Twelve strictly correlated electrons in a dome-shaped dot

In the continuous plane, twelve electrons have a density ρ ∝ √(1 − r²/4) for r < 2. Pairs at distance d repel with w = exp(−d/2)/d. V is the least mean repulsion of any plan, a joint distribution of the 12 positions with density ρ.

Bounds on V are rounded outwards (lower ones down, upper ones up), and percentages come from the printed numbers unless stated otherwise.

A first bound uses only ∫r²ρ = 12·1.6 = 19.2. As Σ_{i<j} d² = 12Σ|r_i|² − |Σr_i|², the mean d² of the 66 pairs is at most (2/11)·19.2 ≈ 3.49, and since w is falling and convex in d², V is at least 66 times w at that d²: V ≥ 13.8.

Upper bounds. The mean number N(r) within r is 1, 2, … at r = 0.475, 0.677, 0.836, 0.973, 1.10, 1.22, 1.33, 1.44, 1.55, 1.67, 1.80. Cut ρ into 2400 thin annuli of equal weight, deal them into 200 equally likely configurations, optimize each one's angles and rotate it at random. Placing electrons at N(r) = t, 1 + t, 2 + t, … for 0 < t < 1 gives V ≤ 22.253, the zigzag t, 2 − t, 2 + t, 4 − t, 4 + t, … gives 22.170, and annealing the deal gives 22.141 (20 s).

Lower bounds. Suppose w ≥ g = u(r) + u(r′) + Σ_{l≤L} K_l(r, r′) cos lθ at all radii and mutual angles θ, where each kernel K_l is positive semidefinite. Summed over all pairs and self-pairs, its term is a sum of squared multipole moments, which average at least those of ρ (zero for l > 0). So V ≥ 11∫ρu + ½∬ρρK₀ − ½Σ∫ρK_l(r, r). A semidefinite program finds g in 20 radial splines, and interval arithmetic checks it everywhere, lowering it slightly where needed. Gaps to the best plan are relative to its repulsion:
L | unknowns | V ≥ | gap | time | g at r = r′ = 1.2
0 | 210 | 10.923 | 51% | 4 s | 0.126
1 | 420 | 17.288 | 22% | 5 s | 0.250 + 0.191 cos θ
2 | 630 | 20.122 | 9.1% | 7 s | 0.340 + 0.328 cos θ + 0.114 cos 2θ
3 | 840 | 21.372 | 3.5% | 7 s | 0.403 + 0.426 cos θ + 0.190 cos 2θ + 0.066 cos 3θ
4 | 1050 | 21.877 | 1.2% | 8 s | 0.445 + 0.490 cos θ + 0.241 cos 2θ + 0.106 cos 3θ + 0.035 cos 4θ
6 | 1470 | 22.100 | 0.19% | 15 s | 0.487 + 0.557 cos θ + 0.297 cos 2θ + 0.151 cos 3θ + 0.069 cos 4θ + 0.026 cos 5θ + 0.006 cos 6θ
8 | 1890 | 22.102 | 0.18% | 19 s | 0.488 + 0.560 cos θ + 0.300 cos 2θ + 0.153 cos 3θ + 0.070 cos 4θ + 0.026 cos 5θ + 0.006 cos 6θ
Terms of g under 0.0005 in size are left out.

So 22.102 ≤ V ≤ 22.141. What follows is uncertified. In the best plan, multipole fluctuations account for 4% of the unrounded gap (l = 0), 7% (l = 1), 17% (l = 2), 5% (l = 3), 5% (l = 4), 2% (l = 5) and 3% (l = 7). The rest is any other l, w − g on the plan's pairs, and discretization.

The bound's derivative approximates the Kantorovich potential v = δV/δρ; a trap −v would balance the repulsion. The last three columns are averages over the best plan, for an electron at r and for the count within r:
r | N(r) | ρ | v − v(1.9) | outward force | distance to nearest neighbour | count's variance
0.21 | 0.20 | 1.4 | 3.76 | 0.51 | 0.84 | 0.16
0.37 | 0.61 | 1.4 | 3.63 | 1.0 | 0.86 | 0.24
0.64 | 1.80 | 1.4 | 3.28 | 1.6 | 0.85 | 0.31
0.84 | 3.03 | 1.3 | 2.91 | 2.1 | 0.90 | 0.51
1 | 4.21 | 1.2 | 2.53 | 2.6 | 0.88 | 0.24
1.1 | 5.01 | 1.2 | 2.26 | 2.9 | 0.88 | 1.29
1.3 | 6.73 | 1.1 | 1.66 | 3.1 | 0.89 | 0.46
1.4 | 7.63 | 1.0 | 1.36 | 3.0 | 0.92 | 0.23
1.6 | 9.41 | 0.86 | 0.769 | 2.8 | 0.99 | 0.76
1.7 | 10.25 | 0.75 | 0.496 | 2.6 | 1.0 | 0.33
1.9 | 11.63 | 0.45 | 0 | 2.3 | 1.1 | 0.27

How closely the rounded series for g follow w at r = r′ = 1.2 (rounded and not yet lowered, they can slightly exceed it):
θ | w | L = 1 | L = 2 | L = 4 | L = 8
15° | 2.729 | 0.434 | 0.756 | 1.219 | 1.439
30° | 1.180 | 0.415 | 0.681 | 0.972 | 1.059
45° | 0.688 | 0.385 | 0.572 | 0.682 | 0.687
60° | 0.457 | 0.346 | 0.447 | 0.446 | 0.449
75° | 0.330 | 0.299 | 0.326 | 0.306 | 0.325
90° | 0.252 | 0.250 | 0.226 | 0.239 | 0.252
105° | 0.203 | 0.201 | 0.156 | 0.202 | 0.201
120° | 0.170 | 0.155 | 0.119 | 0.168 | 0.169
150° | 0.135 | 0.085 | 0.113 | 0.124 | 0.135
180° | 0.125 | 0.059 | 0.126 | 0.125 | 0.125

Each program's dual is a relaxed pair distribution. In any plan 12 + 2⟨Σ_{i<j} cos lθ⟩ is a mean square, but these distributions need to keep it nonnegative only for l ≤ L:
l | L = 1 | L = 2 | L = 4 | L = 8 | plan
1 | 0.5 | 0.1 | 0.1 | 0.2 | 0.2
2 | −115 | 1.6 | 0.2 | 0.2 | 0.4
3 | 44 | −105 | 4 | 1.1 | 0.6
4 | 125 | 52 | 5 | 8 | 9
5 | −37 | 22 | −66 | 2.0 | 0.8
6 | −82 | 103 | 72 | 0.9 | 0.6

Some of the plan's configurations, as radii and angles from the outermost, with their repulsion before rounding:
1.9 at 0°, 1.7 at 138°, 1.7 at 69°, 1.6 at 250°, 1.4 at 201°, 1.2 at 292°, 1.0 at 35°, 0.98 at 102°, 0.98 at 336°, 0.87 at 163°, 0.67 at 240°, 0.15 at 44°: repulsion 21.8
1.9 at 0°, 1.6 at 71°, 1.6 at 194°, 1.6 at 290°, 1.4 at 146°, 1.3 at 239°, 1.1 at 33°, 1.0 at 106°, 1.0 at 333°, 0.68 at 183°, 0.65 at 273°, 0.26 at 56°: repulsion 22.1
1.9 at 0°, 1.7 at 163°, 1.5 at 256°, 1.4 at 79°, 1.4 at 302°, 1.3 at 213°, 1.1 at 121°, 1.1 at 37°, 0.91 at 343°, 0.70 at 174°, 0.58 at 266°, 0.34 at 69°: repulsion 22.3
2.0 at 0°, 1.7 at 166°, 1.5 at 82°, 1.4 at 259°, 1.4 at 304°, 1.3 at 215°, 1.2 at 39°, 1.2 at 123°, 0.91 at 346°, 0.70 at 176°, 0.52 at 270°, 0.40 at 73°: repulsion 22.3
1.9 at 0°, 1.8 at 175°, 1.5 at 87°, 1.5 at 266°, 1.3 at 310°, 1.2 at 222°, 1.2 at 44°, 1.2 at 130°, 0.84 at 355°, 0.73 at 178°, 0.48 at 272°, 0.45 at 83°: repulsion 22.4